Stability against breakup of charges (−2, −2, +3, +3) of masses (10, 10, 1, 1) in a plane

Four point charges move in a continuous plane, with H = Σ pᵢ²/2mᵢ + Σᵢ<ⱼ qᵢqⱼ/rᵢⱼ and ħ = 1. Particles 1 to 4 have charges −2, −2, +3, +3 and masses 10, 10, 1, 1. E is the bottom of the spectrum, at zero total momentum, with identical particles symmetric in space. Labels such as 13 name groups of particles. Is there a bound state, and by how much?

All bounds are rounded outwards (lower ones down, upper ones up), with T and the required −V rounded up. Percentages come from the printed numbers and, except the first trial function's, are rounded down.

By the HVZ theorem the continuum starts at the lowest breakup into two fragments. A trial energy proves binding only against lower bounds on those. A fragment with no attraction counts as 0, and a pair with attraction −g/r and ν = 1/mᵢ + 1/mⱼ has −2g²/ν. Triples are bounded below by a verified local energy (Barta) or by their pairs. Upper bounds come from Gaussians or from their own breakups. Rounded outwards:
13, 14, 23, 24: g = 6, ν = 1.1, energy [−65.455, −65.454]
123, 124: [−98.822, −98.382], at least 50% below its pair 13
134, 234: [−65.571, −65.454], not shown to be below its pair 13

The breakups, up to symmetry, are:
fragments | their charges | energy
13 + 24 | +1, +1 | [−130.910, −130.908]
123 + 4 | −1, +3 | [−98.822, −98.382]
134 + 2 | +4, −2 | [−65.571, −65.454]
12 + 34 | −4, +6 | 0
The lowest is 13 + 24.

A first trial function is exp(−Σ aᵢⱼrᵢⱼ²), with a₁₃ = a₁₄ = a₂₃ = a₂₄ = 18 and the rest zero. Its kinetic energy is Σaν ≈ (4 × 18 × 1.1) ≈ 79.2. Each ⟨1/r⟩ is √(2π/Ω), where Ω is the pair's resistance in a network of conductances aᵢⱼ: Ω₁₂ = 0.05556, Ω₁₃ = Ω₁₄ = Ω₂₃ = Ω₂₄ = 0.04167, Ω₃₄ = 0.05556. The potential energy is 4 × 10.63 − 24 × 12.28 + 9 × 10.63 ≈ −156.5. The total, about −77.3, is 41% short of −130.910.

Sums of such Gaussians, symmetrized and with every aᵢⱼ locally optimized as a random search adds terms, under a growing cap on their widths, give in ball arithmetic the upper bounds U. Margins are relative, and rounded down.
Gaussians | U | margin below −130.910 | seconds
1 | −116.5 | −11.1% | 0.02
3 | −135.3 | 3.35% | 0.06
8 | −144.4 | 10.3% | 0.3
20 | −145.940 | 11.4% | 1
60 | −146.189 | 11.6% | 2.5
200 | −146.203 | 11.6% | 11

U first passes −130.910 with three Gaussians. The system is bound, by at least 15.2. A separate splitting of H into triples gives E ≥ −192.70, so the binding energy is at most 61.8.

In the last trial state (⟨1/r⟩ is rounded so as to raise the energy, and ⟨r⟩ is uncertified):
pairs | qᵢqⱼ | ⟨1/r⟩ | ⟨r⟩ | ⟨r⟩ of the pair alone
12 | +4 | 12.880 | 0.106 | –
13, 14, 23, 24 | −6 | 17.849 | 0.111 | 0.0917
34 | +9 | 9.3849 | 0.162 | –
Its potential energy is thus V ≤ −292.39, and its kinetic energy is found to be T ≤ 97.919/m₁ + 97.919/m₂ + 63.310/m₃ + 63.310/m₄. For other masses the same state, best dilated, gives E ≤ −V²/(4T). That proves binding if it's below each breakup whose fragments don't have opposite charges, since a 1/r tail binds any that do. For example:
change | T | E ≤ | those breakups ≥ | verdict
m₁ × 0.8 | 148.66 | −143.77 | −129.46 (13 + 24) | bound
m₁ × 1.25 | 144.25 | −148.16 | −132.13 (13 + 24) | bound
m₃ × 0.8 | 162.04 | −131.89 | −118.79 (13 + 24) | bound
m₃ × 1.25 | 133.55 | −160.03 | −145.46 (13 + 24) | bound
m₁ and m₂ × 0.8 | 151.10 | −141.44 | −128.00 (13 + 24) | bound
m₁ and m₂ × 1.25 | 142.29 | −150.20 | −133.34 (13 + 24) | bound
m₃ and m₄ × 0.8 | 177.86 | −120.16 | −106.67 (13 + 24) | bound
m₃ and m₄ × 1.25 | 120.88 | −176.81 | −160.00 (13 + 24) | bound
At the original masses it's enough that −V ≥ 276.70 > √(4 × 146.21 × 130.910). The repulsions add up to at most 136.0 and can only raise thresholds, so they could all be 11% stronger.